14 s and d bosons between the U(5) and SU(3) limits: the lowest L = 0 level

In the interacting boson model of a nucleus, 14 bosons occupy one s and five d states. With n_d the number of d bosons, d̃_m = (−1)^m d_(−m) and T_k = [d† × d̃] coupled to rank k,
H = 11 n_d − Q·Q, Q = d†s + s†d̃ − (√7/2) T₂,
in units of the quadrupole strength. Bound E, the lowest energy with angular momentum L = 0.

After allowing for any numerical error, bounds are rounded outwards (lower ones down, upper ones up), and gaps come from the printed numbers. In the pair matrices, diagonal elements are rounded down, and the others away from zero.

Q is a generator of SU(3), and Q·Q = C/2 − 3L(L + 1)/8, with the Casimir C = λ² + μ² + λμ + 3λ + 3μ. So at L = 0, H = f − 0.5 C, with f = 11 n_d, and E is at least the sum of the parts' minima. Here f ≥ 0. With C ≤ 28·31 (at λ = 28, μ = 0), E ≥ 0 − 434 ≥ −434.00.

H is also a sum over 91 pairs, once one-body terms are shared among 13 partners. On the pair states (s², d²) of spin 0, (sd, d²) of spin 2 and d² of spin 4, the pair Hamiltonian, rounded so that its lowest eigenvalues can only fall, is [−0.7693, −4.4722; −4.4722, −2.2308], [−1.75, 3.7417; 3.7417, 2.0192] and 0.2692, with lowest eigenvalues ≥ −6.0316, −4.055 and 0.2692. So E ≥ 91·(−6.0316) ≥ −548.88. Fixing ⟨L·L⟩ = 0 gives −345.36. That optimum is no state, since its unrounded moments give ⟨|d†s − s†d̃|²⟩ ≈ −230 and ⟨T₃·T₃⟩ ≈ −43.

Squares of one-body operators can't be negative, so they can be subtracted from H first, as can any multiple of L·L, which vanishes in this sector. The best choice, rounded, is O₁†·O₁ + 0.4493 L·L, with O₁ = −0.119 d†s + 0.165 s†d̃ + 0.031 (√7/2) T₂. The pair matrices become [−0.7802, −4.3844; −4.3844, 2.7382], [−2.0065, 3.739; 3.739, 4.2965] and −3.7454, with lowest eigenvalues ≥ −3.7452, −3.745 and −3.7454. So E ≥ 91·(−3.7454) ≥ −340.84. Unrounded, the bound is −340.80. Reoptimized, it falls to −341.19 without the squares of rank 2, while any other one kind can be left out to these digits.

The lowest L = 0 states of the three symmetry limits, and diagonalization (588 states), give upper bounds. The relaxations' moments are uncertified.
source | bound on E | ⟨n_d⟩ | ⟨n_d²⟩ | ⟨Q·Q⟩
U(5) vibrator | ≤ −69.99 | 0 | 0 | 70.00
O(6) γ-soft rotor | ≤ −220.79 | 6.07 | 40.73 | 287.53
SU(3) rotor | ≤ −335.13 | 8.99 | 84.12 | 434.00
diagonalization | ≤ −340.37 | 8.01 | 67.85 | 428.52
with squares (30 ms) | ≥ −340.80 | 7.93 | 70.51 | 428.07
pairs and L·L (20 ms) | ≥ −345.36 | 7.09 | 99.26 | 423.34
So −340.80 ≤ E ≤ −340.37, with the lower bound from the unrounded squares, which aren't printed. Relative to the quadrupole energy 428.52, the gaps are 22% for the separate Casimirs, 1.2% for pairs with ⟨L·L⟩ fixed and 0.10% with squares.

Two lower bounds and the upper bound, for even L up to 8:
L | Casimirs | with squares | E ≤
0 | −434.00 | −340.80 | −340.37
2 | −420.75 | −338.11 | −337.64
4 | −404.50 | −331.82 | −331.28
6 | −385.25 | −321.93 | −321.29
8 | −363.00 | −308.45 | −307.68
E(2) − E(0) lies between 2.26 and 3.16, and the ratio [E(4) − E(0)]/[E(2) − E(0)] between 2.84 and 4.03, which excludes a harmonic vibrator's 2.